Diffusion coefficient of an exclusion process with neighbour-dependent hopping

Each site of an infinite chain is empty (0) or holds a particle (1). Strings of adjacent sites change at these rates:
0100 ⇌ 0010: 1 both ways
0101 ⇌ 0011: 10 both ways
1100 ⇌ 1010: 10 both ways
In equilibrium the sites are independent, and 0, 1 have probabilities 1/2, 1/2. Particles are conserved, so there is no gap: if nothing else is conserved, hydrodynamics predicts that a wave of small wave number k relaxes at the rate Dk². Bound the Green–Kubo coefficient D.

Bounds are rounded outwards (lower ones down, upper ones up). Percentages come from the printed bounds, and the one after “at least” is rounded down.

The density is 1/2, and the particle number's variance per site is χ = 1/4. By the Varadhan–Spohn formula, Dχ is the infimum of ΣPc(d + δG)². The sum is over the forward moves, of probability P, rate c and particle displacement d, and δG is the change in any weighted count G of local patterns. G = 0 gives Dχ ≤ (1/16) + (1/16)(10) + (1/16)(10) = 21/16, so D ≤ 21/4.

Upper bounds. Let N count a pattern, with * for any site. Scaling one count optimally removes b²/A, where b = ΣPc·d·δG and A = ΣPc·δG². For G = N(1*11) − N(11*1), the flux Pc splits by (d, δG) as (1, −1): 45/64, (1, 0): 129/256, (1, 1): 13/128, (1, 2): 1/256. The distinct gains from a pattern of up to 4 sites that contains no 0, alone or less its mirror image:
G | b | A | D ≤
N(1*11) | −19/64 | 31/64 | 4.523
N(1*11) − N(11*1) | −19/32 | 105/128 | 3.531

Lower bounds. Take other reversible rates a, of either sign, on the same moves, such that forward minus backward rates in a window equal h(window less its last site) − h(window less its first). Then ΣPa·δG = 0 for every G, and Cauchy–Schwarz gives Dχ ≥ (ΣPad)²/Σ(Pa²/c).
With each rule padded to 4 sites, take a = 2 for 0100→0010, 1 for 0101→0011, 1 for 1100→1010. Then h = 2[*1*] − [*11] + [1*1] − [11*], where brackets test a pattern. So Dχ ≥ (1/4)²/(21/80), and D ≥ 20/21.
With each rule padded to 6 sites, take a = 1 for 001000→000100, 6 for 001001→000101, 6 for 101000→100100, 11 for 101001→100101, 3 for 001010→000110, 3 for 001011→000111, 8 for 101010→100110, 8 for 101011→100111, 3 for 011000→010100, 8 for 011001→010101, 3 for 111000→110100, 8 for 111001→110101. Then h = [**1**] + 5[**1*1] + 2[**11*] − 5[**111] − 5[*1**1] + 3[*1*1*] + 5[*1*11] + 2[*11**] − 5[*111*] − 5[1**1*] + 5[1*1**] + 5[11*1*] − 5[111**]. So Dχ ≥ (17/16)²/(279/80), and D ≥ 1.294.

Optimizing over all patterns, or all such rates, within a window:
sites | independent choices of a | D ≥ | D ≤ | seconds
2 | – | – | 5.250 | <0.01
3 | – | – | 5.250 | <0.01
4 | 1 | 0.9523 | 3.531 | <0.01
5 | – | – | 3.530 | 0.01
6 | 2 | 1.294 | 3.308 | 0.03
7 | – | – | 3.257 | 0.1
8 | 5 | 2.264 | 3.160 | 0.7
10 | 14 | 2.572 | – | 1

So 2.572 ≤ D ≤ 3.160, a width of 19% of the upper bound. The uncorrelated estimate G = 0 is too high by at least 66%. With the same rates at other densities (a on 8 sites, G on 7):
density | bound from G = 0 | D ≥ | D ≤
1/10 | 2.610 | 2.308 | 2.342
1/4 | 4.313 | 2.813 | 3.177
3/4 | 3.813 | 2.384 | 2.699
9/10 | 1.810 | 1.523 | 1.551